The Hartree–Fock weight in FCBr, from energy moments

FCBr lies in the yz plane, with z pointing from C to Br and F on the +y side. It has F–C = 1.28 Å, C–Br = 1.95 Å and ∠FCBr = 107°. Ĥ is the Coulomb Hamiltonian of 14 electrons (36 more are frozen) in 10 orbitals: 15a′² 16a′² 5a″² 17a′² 18a′² 6a″² 19a′² of Hartree–Fock (RHF) in cc-pVDZ, and the 3 virtual combinations closest to the STO-3G space. Its rounded integrals define a finite-basis problem, not the continuum one. Energies are in mEh, with totals counted from E(RHF) = −2709.590 Eh. The Fock levels are 15a′ −924 (62% on F), 16a′ −786 (85% on F), 5a″ −763 (89% on F), 17a′ −655 (51% on C), 18a′ −451 (77% on Br), 6a″ −448 (94% on Br), 19a′ −408 (54% on Br), 7a″ 116 (85% on C), 20a′ 242 (58% on C) and 21a′ 540 (68% on C). Percentages are uncertified weights of orbitals on atoms and, below, of vectors in excitations i → a of the RHF determinant (only the largest are listed).

ψ is the lowest of 2528 ¹A′ states (in Cs), with energy E₀. Bound w = |⟨Φ|ψ⟩|², for the RHF determinant Φ, from its Lanczos coefficients a_k (diagonal) and b_k, which encode its energy moments, and a sharp floor under the second level. Bounds are rounded outwards. Widths are taken from the printed bounds; other table entries, intermediate steps and diagnostics use unrounded values.

As exceptions, (V/D)², the share of the variance and the share of the slack come from the printed numbers.

The second ¹A′ level (72% 6a″ → 7a″), rounded down, is β = 173. A verified Cholesky factorization of Ĥ − β plus a rank-one term proves that only ψ lies below it (this step needs the whole matrix, and is not timed below). So w is Φ's whole weight below 173. These are the heaviest excitations in ψ, each with the norm V and mean energy D of its part of ĤΦ, and the first-order weight (V/D)² (all uncertified):
excitation | coupling V | energy D | (V/D)² | weight in ψ
6a″ 19a′ → 7a″ 20a′ | 53 | 803 | 0.0044 | 0.0047
19a′² → 20a′² | 60 | 742 | 0.0065 | 0.0046
17a′ 19a′ → 7a″² | 37 | 777 | 0.0023 | 0.0043
19a′² → 7a″² | 27 | 557 | 0.0023 | 0.0039
5a″ 17a′ → 7a″ 21a′ | 90 | 1375 | 0.0043 | 0.0035

Their V² make up 17% of the variance, b₁² = 314.10². With a₁ = 0, Cantelli's inequality gives w ≥ 173²/(173² + 314.10²) ≈ 0.232. Next, a₂ = 1775.06, so the Ritz values are 887.53 ∓ √(887.53² + 314.10²) = −53.94 and 1829.00. As E₀ is below the first, averaging (Ĥ − 1829.00)² in Φ gives w ≤ (314.10² + 1829.00²)/1882.94² ≈ 0.972 (Gauss). For the other side, the pivots of the Lanczos matrix minus β start from d₁ = −173, with d₂ = 1775.06 − 173 + 314.10²/173 = 2172.3. Closing the chain with a* = β + b₂²/d₂ = 173 + 970.50²/2172.3 = 606.6 makes β an eigenvalue, with the levels −146.9, 173 and 2355.5 (Gauss–Radau) and the lowest eigenvector (1, −0.4675, 0.6022). No spectrum with these moments has less weight below β (Chebyshev–Markov–Stieltjes), so w ≥ 1/(1 + 0.4675² + 0.6022²) ≈ 0.632.

Repeating this for 10 steps (28 ms to find a_k and b_k), the lowest levels also enclose E₀ (Lehmann, Ritz). The last column uses the uncertified w = 0.93108:
k | a_k | b_k | d_k | a* | E₀ ≥ | E₀ ≤ | w ≥ | w ≤ | width/(1 − w)
1 | 0 | 314 | −173 | −397 | −570.3 | 0 | 0.232 | 1 | 11
2 | 1775 | 970 | 2172 | 607 | −146.9 | −53.9 | 0.632 | 0.972 | 4.9
3 | 3276 | 1946 | 2669 | 1592 | −95.4 | −63.3 | 0.798 | 0.958 | 2.3
4 | 4472 | 2503 | 2880 | 2349 | −82.0 | −67.2 | 0.861 | 0.949 | 1.3
5 | 5908 | 2932 | 3559 | 2589 | −76.3 | −69.1 | 0.893 | 0.943 | 0.73
6 | 6411 | 3053 | 3822 | 2612 | −73.6 | −70.0 | 0.912 | 0.940 | 0.41
7 | 5465 | 2168 | 2853 | 1821 | −72.2 | −70.5 | 0.922 | 0.937 | 0.22
8 | 3820 | 2132 | 1999 | 2448 | −71.70 | −70.89 | 0.9264 | 0.9344 | 0.12
9 | 5138 | 2250 | 2690 | 2056 | −71.46 | −71.06 | 0.9288 | 0.9332 | 0.064
10 | 4183 | 2038 | 2127 | 2126 | −71.35 | −71.15 | 0.9299 | 0.9324 | 0.036

At k = 3, 83% of the slack is in the lower bound, whose spectrum puts 0.18 at 173. The true second level has 0.0046, and the heaviest excited levels have 0.0046 at 174 (72% 6a″ → 7a″), 0.0060 at 298 (49% 19a′² → 7a″²) and 0.0049 at 392 (70% 5a″ → 7a″), uncertified. Lowering β to 51 or −22 would leave w ≥ 0.532 or 0.120. Knowing E₀ = −71.26 would give Eckart's w ≥ 173/244.26 ≈ 0.708, and Gordon's w ≤ 1/(1 + (71.26/314.10)²) ≈ 0.952, and then [0.886, 0.941] at k = 2, [0.913, 0.936] at k = 3 and [0.922, 0.934] at k = 4.

Varying C–Br, with new orbitals each time:
C–Br | b₁ | a₂ | b₂ | β | w ≥ (Cantelli) | w at k = 2 | w later | heaviest excitation
1.70 Å | 306 | 1851 | 896 | 257 | 0.412 | [0.789, 0.975] | [0.9440, 0.9480] at k = 8 | 0.72% 19a′² → 7a″²
1.95 Å | 314 | 1775 | 970 | 173 | 0.232 | [0.632, 0.972] | [0.9288, 0.9332] at k = 9 | 0.47% 6a″ 19a′ → 7a″ 20a′
2.30 Å | 298 | 1606 | 968 | 85 | 0.075 | [0.380, 0.969] | [0.9076, 0.9109] at k = 11 | 1.2% 18a′ 19a′ → 20a′²
2.60 Å | 273 | 1407 | 886 | 36 | 0.017 | [0.202, 0.967] | [0.8850, 0.8887] at k = 14 | 2.1% 18a′ 19a′ → 20a′²
3.10 Å | 273 | 1388 | 907 | −21 | none | [0.018, 0.966] | [0.8249, 0.8293] at k = 17 | 7.8% 19a′² → 20a′²

So w falls at each step from 1.70 Å to 3.10 Å.